Local-energy lower bounds in the S sector of charges −2, −1, +5 with masses 4, 1, 3

Particles 1, 2 and 3 have charges −2, −1, +5 and masses 4, 1, 3, and move in continuous space. With ħ = 1,
H = p₁²/8 + p₂²/2 + p₃²/6 − 10/r₁ − 5/r₂ + 2/r₁₂,
where r₁ and r₂ are measured from particle 3 and p₃ = −p₁ − p₂.
The S sector has L = 0 and even parity. Its continuum starts at E∞ = −600/7, the 1s energy of the pair (1, 3), whose reduced mass is 12/7. Bound the bottom E₁ of its spectrum from below without knowing any higher level, with gaps relative to the binding energy B = E∞ − E₁.

Bounds and the final range are rounded outwards (lower ends down, upper ends up). Gaps come from the printed numbers.

Barta's inequality. Take φ = exp(−S), which needn't be normalizable. Writing ψ = φf gives ⟨H⟩ = ∫ |φ|² Σᵢ|∇ᵢf|²/(2mᵢ) + ⟨Hφ/φ⟩, so E₁ is at least the infimum of the local energy Hφ/φ = V + Σᵢ(ΔᵢS − |∇ᵢS|²)/(2mᵢ). The poles of the potential V cancel if S's slope in each distance is exactly that pair's reduced mass times its attraction, here (12/7) × 10, 0.75 × 5 and −0.8 × 2. That gives S₀ = (120/7)r₁ + 3.75r₂ − 1.6r₁₂ and, with θᵢ the angle at particle i,
Hφ/φ = −27073/280 + (48/7) cos θ₁ + 6 cos θ₂ − (150/7) cos θ₃.
This is least on a straight line, since a stationary triangle would need all three cosines' coefficients to share a strict sign. With particle 1, 2 or 3 in the middle it is −118.975, −32833/280 or −17473/280, so E₁ ≥ −118.975. Dropping the repulsion and p₃² gives −212.5, which is worse. From above, 111 Hylleraas terms give E₁ ≤ −89.6569, which sets the scale B ≈ 3.943.

Cubic corrections. Take S = S₀ + P/(ℓ² + r₁² + r₂²) with ℓ = 0.2, where the cubic P leaves those slopes unchanged wherever two particles meet. Hφ/φ is concave in P, so the best P solves a convex problem. Its terms were dropped one at a time, always the one least missed on a sample of triangles. The table admits them in the reverse order, and gives the best bound so far:
term added | E₁ ≥ | gap/B
r₂(r₁² − r₁₂²) | −118.975 | 7.4
r₁₂² | −117.4 | 7.0
r₁³ | −102.9 | 3.4
[r₁r₂(r₁ + r₂ − r₁₂) + r₁₂(r₁² + r₂²)/2] | −101.4 | 3.0
r₂³ | −99.02 | 2.4
r₁₂³ | −98.87 | 2.3
r₁(r₂² − r₁₂²) | −95.26 | 1.4
r₂² | −95.23 | 1.4
r₁² | −94.17 | 1.1
r₁₂(r₁² − r₂²) | −94.05 | 1.1
With all the terms, ℓ = 0.09 gives −95, ℓ = 0.4 gives −95.5 and ℓ = 1 gives −101.6.

Certificates. Clearing denominators turns Hφ/φ − E into a polynomial of degree 11, and its Bernstein coefficients are checked to be nonnegative on boxes of size and shape that cover all triangles, however large. With P's coefficients rounded, which can cost a little,
P = 0.43r₁₂² − 2r₁³ − 1.3r₂(r₁² − r₁₂²) proves E₁ ≥ −103.3;
P = 0.31r₁₂² − 3.6r₁³ − 0.8r₂³ − r₂(r₁² − r₁₂²) + 0.45[r₁r₂(r₁ + r₂ − r₁₂) + r₁₂(r₁² + r₂²)/2] proves E₁ ≥ −99.32;
P = 0.349r₁² + 0.102r₂² + 0.226r₁₂² − 4.48r₁³ − 1.59r₂³ − 0.759r₁₂³ − 1.33r₁(r₂² − r₁₂²) − 2.07r₂(r₁² − r₁₂²) + 2.16[r₁r₂(r₁ + r₂ − r₁₂) + r₁₂(r₁² + r₂²)/2] proves E₁ ≥ −94.23. On a few triangles, the local energy of S₀ compares as follows with that for the last P, whose three parts use the unrounded slopes:
r₁, r₂, r₁₂ | Hφ/φ for S₀ | S's three slopes | V | terms linear in S | quadratic term | Hφ/φ
0.07, 0.14, 0.07 | −119.0 | 17.0, 3.18, −0.369 | −150.00 | 166.37 | −109.83 | −93.46
0.07, 0.14, 0.14 | −95.1 | 16.9, 3.31, 0.433 | −164.2857 | 171.3514 | −97.2385 | −90.1728
0.07, 0.35, 0.42 | −62.4 | 17.0, 1.75, 1.74 | −152.4 | 148.5 | −88.6 | −92.5
0.14, 0.07, 0.07 | −117.3 | 15.1, 3.95, −0.482 | −114.3 | 130.3 | −96.6 | −80.6
0.14, 0.7, 0.7 | −92.3 | 16.8, 1.38, 1.73 | −75.7 | 74.4 | −89.7 | −91.0
0.21, 0.28, 0.35 | −87.8 | 14.5, 2.95, 1.39 | −59.8 | 50.7 | −74.8 | −83.9
0.28, 0.35, 0.07 | −119.0 | 14.9, 3.49, −0.856 | −21.4 | 30.2 | −91.0 | −82.2
0.35, 0.14, 0.28 | −106.2 | 12.3, 4.69, 0.699 | −57.1 | 70.7 | −73.0 | −59.4

What holds the cubic bound down at ℓ = 0.2. The dual optimum (uncertified) is a distribution over the triangles where Hφ/φ is least. Each row merges nearby triangles and shows the heaviest:
weight | r₁, r₂, r₁₂
56% | 0.095, 0.293, 0.339
17% | 0.034, 0.200, 0.166 (flat)
14% | infinitely large, as 1.00 : 0.85 : 0.15 (flat)
5% | infinitely large, as ≈ 0 : 1.00 : 1.00 (flat)
4% | 0.0939, ≈ 0, 0.0939 (flat)
4% | 0.0745, 0.0745, ≈ 0 (flat)
< 1% | all others

Higher degrees. Take S = S₀ + P/(ℓ² + r₁² + r₂²)ⁿ, with P of degree 2n + 1 and ℓ from a coarse scan:
n | coefficients | ℓ | E₁ ≥ | gap/B | seconds
1 | 10 | 0.2 | −94.05 | 1.1 | 2
2 | 40 | 0.1 | −90.025 | 0.093 | 7
3 | 98 | 0.09 | −89.719 | 0.016 | 70
So −89.719 ≤ E₁ ≤ −89.6569. The binding energy lies between 3.9426 and 4.0048.